Two qubits with Heisenberg exchange, and two modes with anisotropic coupling

With Pauli matrices X, Y, Z and untruncated oscillators a and b, in units of a's quantum,
H = 0.5(Z₁ + Z₂) + X₁X₂ + Y₁Y₂ + Z₁Z₂ + a†a + 0.5b†b + [(0.5(X₁ + X₂) + 0.25i(Y₁ + Y₂))a† + h.c.] + [(0.5(X₁ − X₂) − 0.25i(Y₁ − Y₂))b† + h.c.].
Bound the ground energy E from below, by sums of squares and by constraints on the ground state's moments.

Bounds are rounded outwards (lower ones down, upper ones up). Gaps and percentages come from the printed numbers, unless stated otherwise.

H is real and commutes with Z₁Z₂(−1)^(a†a + b†b) and the relabelling (2 → 1, 1 → 2, b → −b). A Ritz state with up to 20 quanta gives E ≤ −3.626891, which is S ≈ 0.627 below the uncoupled level at −3.000. Dropping the squares A†A with A = 0.5(X₁ + X₂) + 0.25i(Y₁ + Y₂) + a and 0.5A†A with A = X₁ − X₂ − 0.5i(Y₁ − Y₂) + b leaves −1.875 + 0.25(Z₁ + Z₂) + 1.5X₁X₂ + 1.125Y₁Y₂ + Z₁Z₂, so E ≥ −5.5000, a gap of 3.0 S.

Any other squares A†A may be dropped too, if what remains acts on the qubits alone. Letting A combine a, a†, b, b† and qubit operators of the same symmetry gives −3.8750, closing 87% of that gap. Further terms in A, the best pair first, with the runners-up in brackets:
Z₁Z₂b and Z₁Z₂b†: −3.7441, 94% closed (in their place, the pair with Y₁Y₂b would reach about −3.7489 and that with Y₁Y₂a −3.8295).
(Z₁b − Z₂b) and (Z₁b† − Z₂b†): −3.7034, 96% closed (in their place, the pair with Y₁Y₂a would reach about −3.7035 and that with (i(X₁Y₂b − Y₁X₂b)) −3.7059).
Y₁Y₂a and Y₁Y₂a†: −3.6972, 96% closed (in their place, the pair with Z₁Z₂a would reach about −3.6991 and that with X₁X₂a −3.7002).

Pruned and rounded, such a certificate is H = R + Σ Qᵢⱼvᵢ†vⱼ, with Q positive semidefinite and given by its lower triangle:
v = (X₁ + X₂, i(Y₁ + Y₂), i(Y₁Z₂ + Z₁Y₂), a, a†, Z₁b − Z₂b, Z₁b† − Z₂b†),
Q = [0.344; −0.02, 0.968; −0.148, 0.052, 0.126; 0.452, 0.104, −0.045, 0.966; 0.048, −0.146, −0.045, 0, 0.034; −0.064, 0.1995, 0.061, 0, −0.045, 0.062; 0.072, 0.1175, −0.053, 0.045, 0, 0, 0.044].
v = (X₁ − X₂, b, Z₁Z₂b),
Q = [0.143; 0.183, 0.239; 0.082, 0.106, 0.049].
Expanding reproduces H's terms with oscillators, for example:
X₁a: 0.452 + 0.048 = 0.5
iY₁a: −0.104 − 0.146 = −0.25
X₁b: 0.1995 + 0.1175 + 0.183 = 0.5
iY₁b: 0.064 + 0.072 + 0.061 + 0.053 = 0.25
a†a: 0.966 + 0.034 = 1
b†b: 2·0.062 + 2·0.044 + 0.239 + 0.049 = 0.5
iY₁Z₂a: 0.045 − 0.045 = 0
X₁Z₂b: 0.064 − 0.072 + 0.061 − 0.053 = 0
iY₁Z₂b: 0.1995 − 0.1175 − 0.082 = 0
Z₁ab: 0.045 − 0.045 = 0
What remains is R = −3.284 + 0.356(Z₁ + Z₂) + 0.346X₁X₂ − 0.344Y₁Y₂ + 0.496Z₁Z₂, whose lowest eigenvalue gives E ≥ −3.782. This short version closes 92% of the first gap.

Allowing every A that is linear in the oscillators is the same as minimizing ⟨H⟩ over moments of degree 2 with all ⟨A†A⟩ ≥ 0, and gives −3.6960. An eigenstate also has ⟨[H, O]⟩ = 0, which that optimum violates. Of the most violated cases, these four gain most, with shares from unrounded bounds:
[H, X₁b] = −0.5 − 0.25Z₁ + 0.5X₁X₂ − 0.25iX₁Y₂ − 0.5X₁b + iY₁b + 2i(Y₁Z₂b − Z₁Y₂b) − 0.5(Z₁ab − Z₁a†b − Z₁b² + Z₁b†b) has the mean 0.22. Imposed alone, it closes 53% of what is left.
[H, X₁Z₂b] = −0.5Z₂ − 0.25(X₁X₂ + Z₁Z₂) + 0.5iX₁Y₂ + 2i(Y₁b − Y₂b) − 0.5X₁Z₂b + iY₁Z₂b + 0.5(X₁X₂ab − X₁X₂a†b − Z₁Z₂ab + Z₁Z₂a†b + X₁X₂b² − X₁X₂b†b + Z₁Z₂b² − Z₁Z₂b†b) − i(X₁Y₂ab + X₁Y₂a†b − X₁Y₂b² − X₁Y₂b†b) has the mean −0.048. Imposed alone, it closes 2.5% of what is left.
[H, iY₁Z₂b] = −0.25Z₂ − 0.25iY₁X₂ − 0.5(Y₁Y₂ + Z₁Z₂) + 2(X₁b − X₂b) + X₁Z₂b − 0.5iY₁Z₂b + 0.5i(Y₁X₂ab − Y₁X₂a†b + Y₁X₂b² − Y₁X₂b†b) + Y₁Y₂ab + Y₁Y₂a†b − Z₁Z₂ab − Z₁Z₂a†b − Y₁Y₂b² − Y₁Y₂b†b − Z₁Z₂b² − Z₁Z₂b†b has the mean 0.22. Imposed alone, it closes under 1% of what is left.
[H, iY₁b] = −0.25 − 0.5Z₁ + 0.5iY₁X₂ + 0.25Y₁Y₂ + X₁b − 0.5iY₁b + 2(X₁Z₂b − Z₁X₂b) − Z₁ab − Z₁a†b − Z₁b² − Z₁b†b has the mean −0.048. Imposed alone, it closes under 1% of what is left.
A ground state has ⟨O†[H, O]⟩ ≥ 0 as well, since O cannot lower its energy. The cases that limit the fourth moments are
O = a²: ⟨X₁a†²a + X₂a†²a + 0.5i(Y₁a†²a + Y₂a†²a) + 2a†²a²⟩ ≤ 0.
O = ab: ⟨0.5(X₁a†b†a − X₂a†b†a + X₁a†b†b + X₂a†b†b) − 0.25i(Y₁a†b†a − Y₂a†b†a − Y₁a†b†b − Y₂a†b†b) + 1.5a†b†ab⟩ ≤ 0.
O = b²: ⟨X₁b†²b − X₂b†²b − 0.5i(Y₁b†²b − Y₂b†²b) + b†²b²⟩ ≤ 0.

In the table O runs over the products whose commutator fits the degree, and ⟨Oᵢ†[H, Oⱼ]⟩ is a positive matrix.
constraints | moments | lower bound | gap/S | time
degree 2: squares | 38 | −3.6960 | 0.11 | 10 ms
and [H, O] | 38 | −3.6376 | 0.017 | 20 ms
and O†[H, O] | 38 | −3.6375 | 0.017 | 20 ms
degree 4: squares alone | 157 | −3.6960 | 0.11 | 90 ms
and O†[H, O] for O = a², ab, b² | 157 | −3.6449 | 0.029 | 80 ms
and [H, O] | 157 | −3.6313 | 0.0070 | 0.1 s
and O†[H, O] | 157 | −3.626982 | 1.5e-4 | 0.4 s
Squares of degree 4 alone gain nothing, as their quartic terms cannot cancel. The solver's residuals are bounded with the ground state's ‖aᵏψ‖ ≤ 1.5ᵏ and ‖bᵏψ‖ ≤ 3ᵏ, which follow from taking those powers for O. Maximizing ⟨H⟩ under the last row's constraints gives E ≤ −3.6223 with no trial state.

With ⟨H⟩ held below the Ritz bound, the sixth row encloses these moments of the equal mixture of ground states:
moment | first row's optimum (uncertified) | proved
⟨Z₁⟩ | −0.099 | [−0.092, −0.088]
⟨X₁X₂⟩ | −0.973 | [−0.975, −0.971]
⟨Y₁Y₂⟩ | −0.540 | [−0.56, −0.52]
⟨Z₁Z₂⟩ | −0.523 | [−0.55, −0.50]
⟨X₁a⟩ | −0.006 | [−0.007, −0.004]
⟨iY₁a⟩ | 0.024 | [0.022, 0.025]
⟨X₁b⟩ | −1.379 | [−1.41, −1.28]
⟨iY₁b⟩ | −0.027 | [−0.07, −0.03]
⟨a²⟩ | −0.006 | [−0.008, −0.005]